Do 4sσ and 6hσ cross in LiHe⁴⁺?

An electron in ℝ³ has H = −½Δ − 3/r_A − 2/r_B in atomic units, with A and B fixed R apart. In ξ = (r_A+r_B)/R and η = (r_B−r_A)/R, the level 4sσ has axial angular momentum m = 0, 3 nodes in ξ and no node in η, and 6hσ has m = 0, no node in ξ and 5 nodes in η (the names are those of the united atom). Are their energies E(R) ever equal?

Bounds are rounded outwards (lower ones down, upper ones up). The column "apart by at least" and the percentage come from the printed bounds.

4sσ starts from charge 5's 4s as −25/32 + (25/16)R². At large R, 4sσ becomes A's n = 4 parabolic state with n₁ = 3, n₂ = 0, at −9/32. There it is about −9/32 − 2/R + 12/R².
6hσ starts from charge 5's 6h as −25/72 − 0.001079R². The levels 1sσ, 2pσ, … differ only in η nodes and never cross. At large R the first 5 go to A's n = 1 to 3 and B's n = 1 to 2, so 6hσ ends at −9/32 on A, with n = 4 and parabolic numbers n₁ = 0, n₂ = 3. There it is about −9/32 − 2/R − 12/R².
These series put 4sσ lower at small R and 6hσ lower at large R.

With E = −2p²/R², 2r_Ar_B(H−E) is the sum of X = −∂(ξ²−1)∂ + p²(ξ²−1) − 5Rξ on ξ > 1 and Y = −∂(1−η²)∂ + p²(1−η²) − Rη on |η| < 1. 4sσ pairs X's fourth eigenvalue α with Y's lowest β, and 6hσ the lowest with the sixth. As α + β grows with p and vanishes at the level, a level is above a trial energy exactly when its α + β > 0 there. On Laguerre and Legendre series, X and Y are diagonal plus a sum of squares. Dropping the squares beyond a cut gives exact floors under α and β, and zeroing the coefficients beyond it gives ceilings.
At R = 5 and p = 2.3, 4sσ has α ≤ −3 and β ≤ 0, so α + β ≤ −3; 6hσ has α ≥ −30.2 and β ≥ 32.7, so α + β ≥ 2.5. So 4sσ < −2(2.3/5)² < 6hσ.
At R = 9 and p = 4.3, 4sσ has α ≥ 4 and β ≥ −1, so α + β ≥ 3; 6hσ has α ≤ −42 and β ≤ 40, so α + β ≤ −2. So 6hσ < −2(4.3/9)² < 4sσ.
Hence they cross between 5 and 9. At 9, cuts at N Laguerre and L Legendre terms give:
N | L | 6hσ | 4sσ | apart by at least | time
5 | 7 | [−0.600, −0.484] | [−0.418, −0.417] | 0.066 | 20 ms
5 | 9 | [−0.523, −0.512] | [−0.418, −0.417] | 0.094 | 20 ms

Bisecting [5, 9], with cuts that enclose each level to 1/30 of their difference before rounding:
R | 4sσ | 6hσ | lower | N, L (each the larger of the two levels')
7 | [−0.4403, −0.4402] | [−0.4370, −0.4369] | 4sσ | 6, 10
8 | [−0.429, −0.427] | [−0.480, −0.477] | 6hσ | 5, 10
7.5 | [−0.435, −0.433] | [−0.458, −0.457] | 6hσ | 5, 10
7.2 | [−0.4377, −0.4375] | [−0.4451, −0.4448] | 6hσ | 5, 10
7.1 | [−0.4390, −0.4389] | [−0.4410, −0.4408] | 6hσ | 6, 11
7.05 | [−0.43960, −0.43959] | [−0.43889, −0.43887] | 4sσ | 6, 11
7.08 | [−0.43921, −0.43919] | [−0.44008, −0.44006] | 6hσ | 6, 11
7.06 | [−0.43947, −0.43946] | [−0.43928, −0.43927] | 4sσ | 6, 11
A crossing lies in [7.06, 7.08], a range of 0.28%. The product RE falls as R grows, by the virial theorem, so the energy there is between 7.08×(−0.4392)/7.06 ≥ −0.4405 and 7.06×(−0.43946)/7.08 ≤ −0.4382, using long cuts for 4sσ's floor at 7.08 and its ceiling at 7.06.

There, uncertified, 4sσ has kinetic energy 0.345, ⟨ξ⟩ = 1.96 and ⟨η⟩ = 0.85 in its eigenfunctions of X and Y, and 6hσ has 0.720, 1.45 and −0.05, so the slopes differ by 0.375/7.06 ≈ 0.053. Both have m = 0, yet the non-crossing rule fails, because α is a further conserved quantity: about 0.375 for 4sσ and −35.8 for 6hσ.

Since RE falls, on a stretch [x, y] the difference 4sσ − 6hσ is at least (y × 4sσ's floor at y − x × 6hσ's ceiling at x)/y:
on [14, 20], (14×0.529 − 20×0.359)/20 ≥ 0.0113;
on [11.5, 14], (11.5×0.54 − 14×0.39)/14 ≥ 0.0535;
on [9.1, 11.5], (9.1×0.51 − 11.5×0.4)/11.5 ≥ 0.00356;
on [9, 9.1], (9×0.513 − 9.1×0.417)/9.1 ≥ 0.0903.
That excludes a crossing from 9 to 20.